Error bounds on the quadrupole moment Θ_zz of H₃GeF

H₃GeF has Ge–F in that order along the threefold axis z, and one H in the yz plane. It has Ge–H = 1.54 Å, Ge–F = 1.75 Å and ∠HGeF = 107°. Ĥ is the Coulomb Hamiltonian of 14 electrons (30 more are frozen) in 9 orbitals: 8a₁² 9a₁² 5e⁴ 10a₁² 6e⁴ of Hartree–Fock (RHF) in cc-pVDZ, and the lowest 2 of the 4 virtual combinations closest to the STO-3G space. Its rounded integrals define a finite-basis problem, not the continuum one. Energies are in mEh, with totals counted from E(RHF) = −2176.543 Eh. The Fock levels are 8a₁ −1522 (86% on F), 9a₁ −761 (49% on Ge), 5e −619 (87% on F), 10a₁ −598 (59% on F), 6e −484 (59% on H), 11a₁ 318 (68% on Ge) and 12a₁ 354 (52% on Ge). Percentages are uncertified weights of orbitals on sets of like atoms and, below, of vectors in excitations i → a of the RHF determinant (only the largest are listed).

ψ is the lowest of 302 ¹A′ states (in Cs), and A is the quadrupole moment Θ_zz, ½Σq(3z² − r²) over all charges q, about the centre of nuclear charge (in ea₀²). Operators are projected on these states. Enclose ⟨A⟩ in ψ from the means E, a and standard deviations σ, Δ of Ĥ, A in trial states φ: the normalized Møller–Plesset wavefunctions through a given order. A sharp floor under the second level may be used. Bounds are rounded outwards. Widths are taken from the printed bounds; other table entries, intermediate steps and diagnostics use unrounded values.

As an exception, ratios quoted in the text come from the printed numbers. Bounds on sin θ and the margin after ± are rounded up, and the worst-case cos θ down.

The one-electron matrix of A has the rounded eigenvalues −10.6, −6.63 (×2), −4.6, −3.55, 0.66, 1.37 (×2), 2.24, and the nuclei and frozen electrons add 46.47. Filling the unrounded ones from either end with 7 pairs gives A₋ = −13.6 ≤ A ≤ A₊ = 28.2. Shell by shell, RHF gives 46.474 (nuclei and frozen electrons) − 2×6.276 (8a₁) − 2×2.230 (9a₁) − 4×5.845 (5e) − 2×5.397 (10a₁) + 4×0.583 (6e) ≈ −2.38. The determinant's Δ² = 2×2.09² (9a₁ → 12a₁) + 2×2.06² (9a₁ → 11a₁) + 2×1.77² (10a₁ → 11a₁) + 2×1.38² (10a₁ → 12a₁) + … ≈ 5.23², and its σ² = 176² is 21% 10a₁² → 11a₁², 15% 6e² → 12a₁² and 11% 8a₁ 10a₁ → 11a₁². The second ¹A′ level (46% 5e → 11a₁), rounded down, is β = 432. A verified Cholesky factorization of Ĥ − β plus a rank-one term proves that only ψ lies below it (this step needs the whole matrix, and is not timed below).

Write ψ = φ cos θ + χ sin θ, with χ ⊥ φ. Any admixture of levels above β adds to the spread of φ's energy, so (Temple, Eckart) tan θ ≤ σ/(β − E), which for order 1 is 45.49/(432 + 18.4): at worst, sin θ = 0.1005 and cos θ = 0.9949. If B ⪰ 0 has mean b in φ, Cauchy–Schwarz gives ⟨B⟩ ≥ ⟨ψ|B|φ⟩²/b ≥ (b cos θ − Δ sin θ)²/b for a positive bracket (Weinhold). Here a = −2.36 and Δ = 5.083. For B = A + 13.6 the bracket is 11.24×0.9949 − 5.083×0.1005 = 10.67, so ⟨A⟩ ≥ −13.6 + 10.67²/11.24 ≈ −3.5. For B = 28.2 − A the bracket is 30.56×0.9949 − 5.083×0.1005 = 29.89, so ⟨A⟩ ≤ 28.2 − 29.89²/30.56 ≈ −1.0. Without Δ, the bound a ± (A₊ − A₋) sin θ = −2.36 ± 4.21 is 3.4 times as wide.

The same steps for each trial state, with the milliseconds taken to find it, give:
φ | dimension | ms | E | σ | a | Δ | sin θ ≤ | lower | upper
RHF | 1 | <0.1 | 0.0 | 176 | −2.38 | 5.23 | 0.378 | −7.3 | 5.6
order 1 | 76 | 0.2 | −18.4 | 45.5 | −2.36 | 5.08 | 0.101 | −3.5 | −1.0
order 2 | 302 | 0.4 | −19.8 | 16.0 | −2.30 | 5.09 | 0.0355 | −2.68 | −1.90
order 3 | 302 | 0.5 | −20.0 | 6.21 | −2.27 | 5.10 | 0.0138 | −2.41 | −2.12
order 4 | 302 | 0.6 | −20.0 | 2.50 | −2.25 | 5.10 | 0.00555 | −2.31 | −2.19
order 6 | 302 | 0.8 | −20.0 | 0.430 | −2.239 | 5.10 | 0.000953 | −2.250 | −2.229
order 8 | 302 | 1 | −20.0 | 0.0823 | −2.2376 | 5.10 | 0.000183 | −2.2395 | −2.2357

The RHF value, −2.37942, is first excluded by order 4, and order 8 proves that correlation in this space raises ⟨A⟩ by 0.1399 to 0.1438 ea₀². ⟨A⟩ is negative, as order 1 is the first to prove. The width at order 8 is 2.7% of 0.142, the distance from RHF's −2.379 to the uncertified true −2.237.

Diagonalization (uncertified) gives E₀ = −20.03 and ⟨A⟩ = −2.23728, and locates the slack. For some of the trial states, the table compares the bound on sin θ that an exact E₀ would allow with the true value, and then shows what the error χ is made of and how much it changes ⟨A⟩:
φ | E − E₀ | Eckart's √((E − E₀)/(β − E₀)) | true sin θ | χ | cosine of χ and (A − a)φ | linear term, sin 2θ ⟨χ, Aφ⟩ | ⟨A⟩ − a
order 1 | 1.7 | 0.061 | 0.040 | 60% doubles | 0.29 | 0.12 | 0.12
order 2 | 0.23 | 0.023 | 0.016 | 48% singles | 0.38 | 0.061 | 0.062
order 3 | 0.037 | 0.0091 | 0.0065 | 51% singles | 0.43 | 0.028 | 0.028
order 4 | 0.0060 | 0.0037 | 0.0026 | 50% singles | 0.45 | 0.012 | 0.012
order 6 | 0.00017 | 0.00061 | 0.00043 | 44% singles | 0.46 | 0.0020 | 0.0020

At order 2, the bound on sin θ is 2.2 times the truth: it allows for an error only 452 above E₀, while the root-mean-square excitation is 996.

With order 8's sin θ ≤ 0.000183, other observables are bounded too:
observable | range | RHF | a | Δ | lower | upper
number of promoted electrons, the total occupation of the orbitals that RHF leaves empty | [0, 4] | 0 | 0.02794 | 0.234 | 0.02785 | 0.02803
dipole moment μ_z, Σqz over all charges q, about the centre of nuclear charge (in D) | [−13.6, 33.7] | −2.4792 | −2.2900 | 4.10 | −2.2916 | −2.2885

Varying Ge–F, with new orbitals, order 8 gives:
Ge–F | β − E | σ | sin θ ≤ | range | a | Δ | lower | upper
1.75 Å | 452 | 0.0823 | 0.000183 | [−13.6, 28.2] | −2.2376 | 5.10 | −2.2395 | −2.2357
2.00 Å | 325 | 0.187 | 0.000577 | [−15.7, 34.8] | −3.337 | 6.02 | −3.345 | −3.330
2.40 Å | 183 | 0.685 | 0.00375 | [−19.2, 47.1] | −5.01 | 7.82 | −5.07 | −4.95
2.80 Å | 108 | 2.08 | 0.0193 | [−23.3, 61.7] | −6.32 | 9.98 | −6.71 | −5.91

So ⟨A⟩ falls at each step from 1.75 Å to 2.80 Å.